Deep tunnelling of CD₃ in N-fluoromethylamine

The CD₃ group of N-fluoromethylamine (SMILES CNF) turns about its C–N bond. In cm⁻¹, on 2π-periodic functions,

H = −3.8 d²/dφ² + V, V = 1362(1 − cos 3φ)/2 − 14(1 − cos 6φ)/2.

V was fitted to MP2/def2-TZVPP energies along a relaxed scan, and F = 3.8 comes from the reduced moment of inertia; the rounded numbers define H.

The ground state, of energy E₀, has period 2π/3. The lowest level whose state gains a phase exp(2πi/3) over that angle lies higher by δ. Bound δ without subtracting two energies. All claims are about this model, not about experiment.

Bounds on E₀, δ and the integrals M and R are rounded outwards (lower ones down, upper ones up), but the tabulated q± and ψ± to the nearest. Ratios, percentages and bounds on δ come from the printed numbers.

Put θ = 3φ, let ψ be the ground state, and write M = ∫ψ² dθ and R = ∫ψ⁻² dθ over one period. Write the other state as fψ, with f(θ + 2π) = exp(2πi/3)f(θ). Then δ = min 34.2∫ψ²|f′|²/∫ψ²|f|². Over any period f changes by √3|f|, so by Cauchy–Schwarz 3|f|² ≤ R∫ψ²|f′|², and δ ≥ 102.6/(MR). Since 4·14 < 1362, V rises all the way from θ = 0 to π, and ψ falls. Now try f = 1 + (exp(2πi/3) − 1)t, with t(θ) = R⁻¹∫₀^θ ψ⁻². It has |f|² = 1 − 3t(1 − t), and ψ²t ≤ θ/R up to π, so ∫ψ²|f|² ≥ M − 3π²/R and δ ≤ 102.6/(MR − 3π²).

A rough E₀ is enough. With c = cos θ, exp(2.97c) has local energy 365.3252 − 579.426c + 315.6748c² ≥ 99.4, which is Barta's lower bound. The state cos^12(θ/2) has ⟨c⟩ = 12/13 and energy 34.2·12²/92 + 1362/26 − 14·25/(13·14) ≈ 53.53 + 52.38 − 1.92. So 99.4 ≤ E₀ ≤ 104.

Start at the barrier top with ψ = 1, ψ′ = 0, and follow ψ″ = qψ, q = (V − E₀)/34.2, into the well. By Sturm's comparison a larger q makes ψ larger. On 6 steps of 30°, use q₊ = (max V − 99.4)/34.2 or q₋ = (min V − 104)/34.2, with values of ψ± at each step's end:

θ | V | q₋ | q₊ | ψ₋ | ψ₊
180° to 150° | 1362.0 to 1267.3 | 34.01 | 36.92 | 10.6 | 12.1
150° to 120° | 1267.3 to 1011.0 | 26.52 | 34.15 | 167 | 262
120° to 90° | 1011.0 to 667.0 | 16.46 | 26.65 | 1590 | 4160
90° to 60° | 667.0 to 330.0 | 6.608 | 16.60 | 7760 | 39800
60° to 30° | 330.0 to 87.7 | −0.4755 | 6.743 | 17800 | 197000
30° to 0° | 87.7 to 0.0 | −3.041 | −0.3410 | held | 458000

The first entries are cosh(5.832π/6) and cosh(6.076π/6). ψ₋ is held constant from the step on which it would turn down, since the true ψ keeps rising. Integrating exactly, M ≤ 2∫ψ₊² ≤ 1.34×10¹¹ and R ≤ 2∫ψ₋⁻² ≤ 0.344, which already proves δ ≥ 2.22×10⁻⁹ cm⁻¹. The table refines the steps, and its starred rows use 103.749 ≤ E₀ ≤ 103.75, from 13 plane waves and a Schur complement.

steps | M | R | δ | upper/lower | time
6 | [5.36×10⁸, 1.34×10¹¹] | [0.329, 0.344] | [2.22×10⁻⁹, 5.82×10⁻⁷] | 260 | 1 ms
20 | [4.40×10⁹, 2.42×10¹⁰] | [0.3294, 0.3317] | [1.27×10⁻⁸, 7.08×10⁻⁸] | 5.6 | 2 ms
100 | [8.49×10⁹, 1.30×10¹⁰] | [0.32968, 0.33055] | [2.38×10⁻⁸, 3.67×10⁻⁸] | 1.54 | 9 ms
500 | [9.65×10⁹, 1.14×10¹⁰] | [0.32977, 0.33043] | [2.72×10⁻⁸, 3.23×10⁻⁸] | 1.19 | 40 ms
2500 | [9.91×10⁹, 1.11×10¹⁰] | [0.32979, 0.33041] | [2.79×10⁻⁸, 3.14×10⁻⁸] | 1.13 | 200 ms
2500* | [9.963×10⁹, 1.010×10¹⁰] | [0.3303653, 0.3303753] | [3.074×10⁻⁸, 3.118×10⁻⁸] | 1.014 | 200 ms
20000* | [1.0019×10¹⁰, 1.0037×10¹⁰] | [0.3303695, 0.3303710] | [3.0941×10⁻⁸, 3.0998×10⁻⁸] | 1.0018 | 1.5 s

At 2500 steps the rough E₀ accounts for 89% of ln(upper/lower). In the end E₀ is known to 0.001 cm⁻¹ and δ to 5.7×10⁻¹¹, or 0.18% of itself; subtraction would need both levels to 14 digits (uncertified, it gives 3.0970×10⁻⁸). Half a tunnelling period of the CD₃ group in N-fluoromethylamine is about 0.00054 s. Mathieu's deep-well formula 205.2·√(2/π)·s^(3/4)·exp(−4√s), with s = 1362/34.2 ≈ 39.8246 and the term −14(1 − cos 6φ)/2 ignored, gives 2.83×10⁻⁸, or 0.915 times the lower bound.

Gaps and ratios use the printed bounds unless stated. Intermediate decimals and uncertified values are each rounded from full precision. The final bounds are the row with 20000 steps, and the worked staircase is the first row.